Ising model on the bcc lattice, with J₁, J₂, J₃ and h

The infinite bcc lattice consists of the integer points (x, y, z) with all three coordinates even or all odd, with metric R² = x² + y² + z². Each site has a spin σ = ±1, and H = Σ J σᵢσⱼ − Σ h σᵢ, counting each pair once, with couplings labelled by symmetry class.

class | R² | example | pairs per site
1 | 3 | (0,0,0) to (1,1,1) | 4
2 | 4 | (0,0,0) to (2,0,0) | 3
3 | 8 | (0,0,0) to (2,2,0) | 6

Bound the ground-state energy per site, E₀, for (J₁, J₂, J₃, h) = (3, −1, 1, 1), (4, 3, −2, 20), (3, −1, 1, 30), (−3, 1, 1, 1), (−6, −1, 5, 15), (−8, 3, 4, 15), (−2, 2, 1, 11), (3, 3, −1, 4) and (3, 1, 1, 27).

With spatial averages M = ⟨σ⟩ and C = ⟨σᵢσⱼ⟩, the energy per site is E = 4J₁C₁ + 3J₂C₂ + 6J₃C₃ − hM. An inequality that holds in every state of a small cluster can be averaged over all the cluster's symmetry images. That makes it a linear constraint on these moments in any configuration, periodic or not. Below, a, b, c, … are the values on a cluster's sites, in order, and brackets give the classes of their pairs. Each step adds a constraint that the last optimum violates, and minimizes E again. The steps were picked from a wider search, with the final certificate known.

For (3, −1, 1, 1), E = −M + 12C₁ − 3C₂ + 6C₃. Term by term, E ≥ −22 at the moments (M, C₁, C₂, C₃) = (1, −1, 1, −1).
On the pair a (0,0,0), b (1,1,1) [in class 1], L₁ = ⟨(1−a)(1−b)⟩ = 1 − 2M + C₁ ≥ 0. It was −2 at the last optimum; now linear programming gives E ≥ −21 at (0, −1, 1, −1).
On the triangle a (0,0,0), b (2,2,0), c (1,1,1) [ac, bc in class 1; ab in 3], ⟨(a+b+c)²⟩ = 3 + 4C₁ + 2C₃ ≥ 1, as the sum is odd, so L₂ = 1 + 2C₁ + C₃ ≥ 0. It was −2; now E ≥ −19/2 at (1/2, 0, 1, −1).
On (0,0,0), (2,2,0) [in class 3], L₃ = ⟨(1−a)(1−b)⟩ = 1 − 2M + C₃ ≥ 0. It was −1; now E ≥ −28/3 at (1/3, −1/3, 1, −1/3).
On (0,0,0), (2,0,0), (0,2,0) [ab, ac in 2; bc in 3], (b+c−a)² ≥ 1 gives L₄ = 1 − 2C₂ + C₃ ≥ 0. It was −4/3; now E ≥ −9 at (0, −1, 1, 1).
The certificate is E + 9 = (1/2)L₁ + (23/4)L₂ + (1/4)L₄ + (5/2)(1 − C₂), in which no term is negative. From above, a search of periodic cells suggests σ = −1 only where x ≡ 0 mod 2 (2-site cell, B2 order). Per cell 8 of 8, 0 of 6 and 0 of 12 pairs are antiparallel, which matches the optimum, so E₀ = −9.
Relative to the ordering energy (a uniformly random configuration’s energy minus this one’s), 9, the gap went 144%, 133%, 5.6%, 3.7%, 0, and dropping one constraint reopens it to 11% (L₁), 100% (L₂) or 3.7% (L₄). For general couplings the multipliers are h/2 on L₁, (8J₁ − h)/4 on L₂, (24J₃ + h − 8J₁)/4 on L₄ and (8J₁ − 6J₂ − 24J₃ − h)/2 on (1 − C₂). Varying h alone, the proof holds for 0 ≤ h ≤ 6.

For (4, 3, −2, 20), E = −20M + 16C₁ + 9C₂ − 12C₃. With L₁ to L₄, E ≥ −37 at (0, −1, −1, 1).
On (0,0,0), (2,0,0), (1,1,1) [ac, bc in 1; ab in 2], (a+b+c)² ≥ 1 gives L₅ = 1 + 2C₁ + C₂ ≥ 0. It was −2; now E ≥ −31 at (1/2, 0, −1, 1).
On (0,0,0), (2,0,0) [in class 2], L₆ = ⟨(1−a)(1−b)⟩ = 1 − 2M + C₂ ≥ 0. It was −1; now E ≥ −27 at (1/3, −1/3, −1/3, 1).
On the tetrahedron a (0,0,0), b (2,0,0), c (1,−1,1), d (1,1,1) [ac, ad, bc, bd in 1; ab, cd in 2], ⟨(a+b+c+d−1)²⟩ = 5 − 8M + 8C₁ + 4C₂ ≥ 1, so L₇ = 1 − 2M + 2C₁ + C₂ ≥ 0. It was −2/3; now E ≥ −22 at (1/2, 0, 0, 1).
The certificate is E + 22 = L₁ + (3/2)L₆ + (15/2)L₇ + 12(1 − C₃). Take σ = −1 only where x + y + z ≡ 0 mod 4 (4-site cell, D0₃ order). Per cell 8 of 16, 6 of 12 and 0 of 24 pairs are antiparallel, which matches the optimum, so E₀ = −22.
Relative to the ordering energy, 22, the gap went 68%, 41%, 23%, 0, and dropping one constraint reopens it to 4.5% (L₁), 14% (L₆) or 23% (L₇). As C₁ = −(1/2)L₆ + (1/2)L₇, any configuration within ε of E₀ has −(1/3)ε ≤ C₁ ≤ (1/15)ε.

For (3, −1, 1, 30), E = −30M + 12C₁ − 3C₂ + 6C₃. With L₁ to L₇, E ≥ −17 at (1/3, −1/3, 1/3, −1/3).
On the tetrahedron a (0,0,0), b (2,0,0), c (0,2,0), d (0,0,2) [ab, ac, ad in 2; bc, bd, cd in 3], ⟨(b+c+d−a−1)²⟩ = 5 − 4M − 6C₂ + 6C₃ ≥ 1, so L₈ = 2 − 2M − 3C₂ + 3C₃ ≥ 0. It was −2/3; now E ≥ −81/5 at (2/5, −1/5, 1/5, −1/5).
On the tetrahedron a (2,0,0), b (0,2,0), c (1,1,1), d (0,0,2) [ac, bc, cd in 1; ab, ad, bd in 3], ⟨(a+b+c+d−1)²⟩ = 5 − 8M + 6C₁ + 6C₃ ≥ 1, so L₉ = 2 − 4M + 3C₁ + 3C₃ ≥ 0. It was −4/5; now E ≥ −16 at (1/2, 0, 1/3, 0).
On the centred tetrahedron a (0,0,0), b (2,2,0), c (1,1,1), d (2,0,2), e (0,2,2) [ac, bc, cd, ce in 1; ab, ad, ae, bd, be, de in 3], ⟨(a+b+c+d+e−2)²⟩ = 9 − 20M + 8C₁ + 12C₃ ≥ 1, so L₁₀ = 2 − 5M + 2C₁ + 3C₃ ≥ 0. It was −1/2; now E ≥ −79/5 at (3/5, 1/5, 7/15, 1/5).
The certificate is E + 79/5 = (56/5)L₁ + (9/5)L₃ + L₈ + (2/5)L₁₀. Take σ = −1 only where 2x + z ≡ 0 mod 5 (5-site cell). Per cell 8 of 20, 4 of 15 and 12 of 30 pairs are antiparallel, which matches the optimum, so E₀ = −79/5.
Relative to the ordering energy, 79/5, the gap went 7.6%, 2.5%, 1.3%, 0, and dropping one constraint reopens it to 71% (L₁), 2.2% (L₃), 2.5% (L₈) or 1.3% (L₁₀). The simpler choice of σ = +1 everywhere has moments (1, 1, 1, 1), so the certificate's nonzero term is L₁₀ = 2, and it lies (2/5)·2 = 4/5 above the lower bound.

For (−3, 1, 1, 1), E = −M − 12C₁ + 3C₂ + 6C₃. With L₁ to L₁₀, E ≥ −21 at (0, 1, −1, −1).
On the sites of L₂, (a+b−c)² ≥ 1 gives L₁₁ = 1 − 2C₁ + C₃ ≥ 0. It was −2; now E ≥ −9 at (0, 1, −1, 1).
On a (1,1,−1), b (0,0,0), c (2,0,0), d (0,2,0), e (1,1,1) [ab, ac, ad, be, ce, de in 1; ae, bc, bd in 2; cd in 3], ⟨(b+c+d−a−e)²⟩ = 5 − 12C₁ + 6C₂ + 2C₃ ≥ 1, so L₁₂ = 2 − 6C₁ + 3C₂ + C₃ ≥ 0. It was −6; now E ≥ −27/4 at (−1/4, 0, −1/3, −1).
On the sites of L₁₀, ⟨(a+b−c+d+e)²⟩ = 5 − 8C₁ + 12C₃ ≥ 1, so L₁₃ = 1 − 2C₁ + 3C₃ ≥ 0. It was −2; now E ≥ −11/2 at (1/2, 1/2, 1/3, 0).
On the sites of L₁₀, ⟨(a+b−2c+d+e−1)²⟩ = 9 − 4M − 16C₁ + 12C₃ ≥ 1, so L₁₄ = 2 − M − 4C₁ + 3C₃ ≥ 0. It was −1/2; now E ≥ −5 at (0, 1/2, 1/3, 0).
The certificate is E + 5 = (1/2)L₁₁ + L₁₂ + (1/2)L₁₃ + L₁₄. Take σ = −1 only where x − z ≡ 0, 2 mod 8 (4-site cell). Per cell 4 of 16, 4 of 12 and 12 of 24 pairs are antiparallel, which matches the optimum, so E₀ = −5.
Relative to the ordering energy, 5, the gap went 320%, 80%, 35%, 10%, 0, and dropping one constraint reopens it to 1.5% (L₁₁), 80% (L₁₂), 20% (L₁₃) or 10% (L₁₄). For general couplings the multipliers are (−6J₁ − 8J₂ − 6J₃ − 3h)/2 on L₁₁, J₂ on L₁₂, (2J₁ + 2J₂ + 6J₃ − h)/2 on L₁₃ and h on L₁₄. Varying h alone, the proof holds for 0 ≤ h ≤ 4/3.

For (−6, −1, 5, 15), E = −15M − 24C₁ − 3C₂ + 30C₃. With L₁ to L₁₄, E ≥ −128/7 at (3/7, 2/7, 5/21, −1/7).
On the sites of L₉, ⟨(a+b−c+d−1)²⟩ = 5 − 4M − 6C₁ + 6C₃ ≥ 1, so L₁₅ = 2 − 2M − 3C₁ + 3C₃ ≥ 0. It was −1/7; now E ≥ −226/13 at (5/13, 3/13, 3/13, −7/39).
On the regular tetrahedron a (0,0,0), b (2,2,0), c (2,0,2), d (0,2,2) [all pairs in class 3], ⟨(a+b+c+d−1)²⟩ = 5 − 8M + 12C₃ ≥ 1, so L₁₆ = 1 − 2M + 3C₃ ≥ 0. It was −4/13; now E ≥ −52/3 at (1/3, 1/3, 1/3, −1/9).
The certificate is E + 52/3 = L₈ + 5L₁₄ + (4/3)L₁₅ + (8/3)L₁₆. Take σ = −1 only where 5x − z ≡ 0, 2, 6, 20 mod 24 (12-site cell). Per cell 16 of 48, 12 of 36 and 40 of 72 pairs are antiparallel, which matches the optimum, so E₀ = −52/3.
Relative to the ordering energy, 52/3, the gap went 5.5%, 0.30%, 0, and dropping one constraint reopens it to 1.9% (L₈), 0.96% (L₁₅) or 0.30% (L₁₆). Dropping just L₁₄ costs nothing. As C₁ = 1/3 − (1/3)L₁₅ + (1/3)L₁₆, any configuration within ε of E₀ has 1/3 − (1/4)ε ≤ C₁ ≤ 1/3 + (1/8)ε.

For (−8, 3, 4, 15), E = −15M − 32C₁ + 9C₂ + 24C₃. With L₁ to L₁₆, E ≥ −109/6 at (1/2, 1/3, 0, 0).
On the octahedron a (1,1,−1), b (0,0,0), c (2,0,0), d (0,2,0), e (2,2,0), f (1,1,1) [ab, ac, ad, ae, bf, cf, df, ef in 1; af, bc, bd, ce, de in 2; be, cd in 3], ⟨(b+c+d+e−a−f−1)²⟩ = 7 − 4M − 16C₁ + 10C₂ + 4C₃ ≥ 1, so L₁₇ = 3 − 2M − 8C₁ + 5C₂ + 2C₃ ≥ 0. It was −2/3; now E ≥ −52/3 at (1/3, 1/3, 1/9, −1/9).
The certificate is E + 52/3 = (11/5)L₁₄ + (44/15)L₁₅ + (5/3)L₁₆ + (9/5)L₁₇. Take σ = −1 only where x − z ≡ 0 mod 3 (3-site cell). Per cell 4 of 12, 4 of 9 and 10 of 18 pairs are antiparallel, which matches the optimum, so E₀ = −52/3.
Relative to the ordering energy, 52/3, the gap went 4.8%, 0, and dropping one constraint reopens it to 2.1% (L₁₅), 1.0% (L₁₆) or 4.8% (L₁₇). Dropping just L₁₄ costs nothing. The simpler choice of σ = +1 everywhere has moments (1, 1, 1, 1), so the certificate's nonzero term is L₁₆ = 2, and it lies (5/3)·2 = 10/3 above the lower bound.

For (−2, 2, 1, 11), E = −11M − 8C₁ + 6C₂ + 6C₃. With L₁ to L₁₇, E ≥ −15/2 at (1/2, 1/4, 0, 0).
The certificate is E + 15/2 = (13/4)L₃ + L₆ + (1/4)L₁₆ + L₁₇. Take σ = −1 only at (0,0,0), with periods (1,1,1), (−1,3,−1), (−1,−1,3) (4-site cell). Per cell 6 of 16, 6 of 12 and 12 of 24 pairs are antiparallel, which matches the optimum, so E₀ = −15/2.
Relative to the ordering energy, 15/2, dropping one constraint reopens the gap to 3.9% (L₃), 2.9% (L₆) or 8.9% (L₁₇). Dropping just L₁₆ costs nothing. For general couplings the multipliers are (3h − 14J₁ − 18J₂ − 12J₃)/4 on L₃, (5J₁ + 6J₂)/2 on L₆, (6J₁ + 6J₂ + 12J₃ − h)/4 on L₁₆ and −J₁/2 on L₁₇. Varying h alone, the proof holds for 20/3 ≤ h ≤ 12. Above 12 the structure is beaten by σ = +1 everywhere, with moments (1, 1, 1, 1).

For (3, 3, −1, 4), E = −4M + 12C₁ + 9C₂ − 6C₃. With L₁ to L₁₇, E ≥ −15 at (0, 0, −1, 1).
The certificate is E + 15 = 4L₅ + 2L₇ + 3(1 + C₂) + 6(1 − C₃). Take σ = −1 only where x + y + z ≡ 0, 1 mod 4 (4-site cell, B32 order). Per cell 8 of 16, 12 of 12 and 0 of 24 pairs are antiparallel, which matches the optimum, so E₀ = −15.
Relative to the ordering energy, 15, dropping one constraint reopens the gap to 53% (L₅). Dropping just L₇ costs nothing. For general couplings the multipliers are (4J₁ − h)/2 on L₅, h/2 on L₇, 3J₂ − 2J₁ on (1 + C₂) and −6J₃ on (1 − C₃). Varying h alone, the proof holds for 0 ≤ h ≤ 12.

For (3, 1, 1, 27), E = −27M + 12C₁ + 3C₂ + 6C₃. With L₁ to L₁₇, E ≥ −25/2 at (1/2, 0, 0, 1/6).
On the sites of L₁₇, ⟨(a+b+c+d+e+f−3)²⟩ = 15 − 36M + 16C₁ + 10C₂ + 4C₃ ≥ 1, so L₁₈ = 7 − 18M + 8C₁ + 5C₂ + 2C₃ ≥ 0. It was −5/3; now E ≥ −288/25 at (3/5, 1/5, 9/25, 1/5).
On a (1,1,−1), b (0,0,0), c (2,0,0), d (0,2,0), e (2,2,0), f (1,−1,1), g (−1,1,1), k (1,1,1), l (3,1,1), m (0,0,2), o (2,0,2), add these lines, whose means follow the arrows:
  −(g + l) − 5(d + e + m + o) − 8(a + b + c + f) − 10k → −64M
  2(ab + ac + bf + bk + cf + ck + dk + ek + km + ko) + ad + ae + dg + el + fm + fo + gm + lo → 28C₁
  2(ak + bc + fk) + bd + bm + ce + co − (gk + kl) → 8C₂
  2af + be + bo + cd + cm + dm + eo → 8C₃
  am + ao + df + ef − (dl + eg + go + lm) → 0, in a further class 4, with R² = 11
Over 2¹¹ states the least sum is −28, so L₁₉ = 7 − 16M + 7C₁ + 2C₂ + 2C₃ ≥ 0. It was −2/25; now E ≥ −23/2 at (1/2, 0, 1/3, 1/6).
The certificate is E + 23/2 = (13/4)L₁ + (3/2)L₁₀ + (1/2)L₁₈ + (1/4)L₁₉. Take σ = −1 only where 3x − z ≡ 0 mod 8 (4-site cell). Per cell 8 of 16, 4 of 12 and 10 of 24 pairs are antiparallel, which matches the optimum, so E₀ = −23/2.
Relative to the ordering energy, 23/2, the gap went 8.7%, 0.17%, 0, and dropping one constraint reopens it to 1.0% (L₁), 4.3% (L₁₀), 1.3% (L₁₈) or 0.17% (L₁₉). The simpler choice of σ = −1 only where z ≡ 0 mod 3 (3-site cell, C11b order) has moments (1/3, −1/3, 5/9, 1/9), so the certificate's nonzero terms are L₁₈ = 4/3 and L₁₉ = 2/3, and it lies (1/2)·(4/3) + (1/4)·(2/3) = 5/6 above the lower bound.

The searches whose results were kept took 1 s.